First stop band of a dielectric stack of three layers

An infinite stack of period 1 has thicknesses d = 0.1, 0.7 and 0.2 and permittivities ε = 2, 4 and 9. Let ν be the period over the vacuum wavelength, and λ = (2πν)². At normal incidence −(p u′)′ = λ w u, with p = 1 and w = ε. Bound the edges ν₁ and ν₂ of the first gap.

Bounds are rounded outwards (lower ones down, upper ones up). Percentages come from the printed numbers, and those after “at least” are rounded down.

The edges are the two lowest antiperiodic eigenvalues λⱼ = 1/xⱼ, and by Hadamard's theorem the period's transfer matrix has (2 + tr T)/4 = Π(1 − λxⱼ). A layer with r = d/p, m = wd and φ² = λrm multiplies (u, pu′) by [[cos φ, r sin φ/φ], [−λm sin φ/φ, cos φ]]. The running product T is a power series with exact rational coefficients, shown here cut short and rounded:

through layer | r | m | T₁₁ | T₁₂ | T₂₁ | T₂₂
1 | 0.1 | 0.2 | 1 − 0.01λ + 1.6667×10⁻⁵λ² | 0.1 − 0.00033333λ | −0.2λ + 0.00066667λ² | 1 − 0.01λ + 1.6667×10⁻⁵λ²
2 | 0.7 | 2.8 | 1 − 1.13λ + 0.21608λ² | 0.8 − 0.334λ | −3λ + 1.1393λ² | 1 − 1.27λ + 0.26228λ²
3 | 0.2 | 1.8 | 1 − 1.91λ + 0.68875λ² | 1 − 0.744λ | −4.8λ + 3.8213λ² | 1 − 2.89λ + 1.1839λ²

The full, unrounded product has
(2 + tr T)/4 ≈ 1 − 1.2 λ + 0.4681583 λ² − 0.07234263 λ³ + 0.005965893 λ⁴ − 0.0003055175 λ⁵ + …

The xⱼ are the Green's operator's eigenvalues, all positive, and Newton's identities give its traces sₙ = Σ xⱼⁿ:
s₁ = Σr Σm/4 = 1×4.8/4 = 1.2
s₂ ≈ 1.2 s₁ − 0.4681583 × 2 ≈ 0.5036834
s₃ ≈ 1.2 s₂ − 0.4681583 s₁ + 0.07234263 × 3 ≈ 0.2596580
s₄ ≈ 1.2 s₃ − 0.4681583 s₂ + 0.07234263 s₁ − 0.005965893 × 4 ≈ 0.1387336
s₅ ≈ 1.2 s₄ − 0.4681583 s₃ + 0.07234263 s₂ − 0.005965893 s₁ + 0.0003055175 × 5 ≈ 0.07572557

Since x₁ ≤ s₁, ν₁ ≥ 0.145 (Lyapunov, Krein). The ratio sₙ/sₙ₋₁ bounds x₁ from below, being a weighted mean of the xⱼ. Likewise the roots of (s₃ − xs₂)(s₅ − xs₄) = (s₄ − xs₃)² are Ritz values, and bound x₁ and x₂ from below. From these s₂ to s₅, x² − 0.862714x + 0.169307 ≈ 0, so x₁ ≥ 0.56082 and x₂ ≥ 0.301. Each leaves less of s₅ for the other: x₁⁵ + x₂⁵ ≤ s₅, with x₂ ≤ x₁, gives x₁ ≤ 0.59289 and x₂ ≤ 0.459. The exact traces confirm all four. Without rounding, in terms of ν = 1/(2π√x), and ending at other traces, against a true gap of about 0.041897 (uncertified, from the roots of 2 + tr T):

last trace | ν₁ | ν₂ | share of the gap proved
1 | ≥ 0.145 | ≥ 0.205 | none
2 | [0.188, 0.246] | ≥ 0.224 | none
3 | [0.199, 0.222] | ≥ 0.225 | 7.16%
4 | [0.203, 0.218] | [0.228, 0.567] | 23.9%
5 | [0.2067, 0.2126] | [0.235, 0.290] | 53.5%
6 | [0.20873, 0.20964] | [0.2461, 0.2556] | 87.0%
7 | [0.209076, 0.209164] | [0.2502, 0.2516] | 97.9%
8 | [0.2091093, 0.2091175] | [0.25090, 0.25109] | 99.7%
9 | [0.2091124, 0.2091132] | [0.250996, 0.251021] | 99.97%

Nine traces take 19 ms and forbid 0.2091132 < ν < 0.250996, a band 18% as wide as its central frequency. By their upper bounds, the two edges supply at least 48% and 33% of s₁, and 74% and 25% of s₃. The travel time is Σ√(rm) ≈ 0.1414 + 1.400 + 0.6000, so Bragg's condition gives ν ≈ 0.233, inside the gap.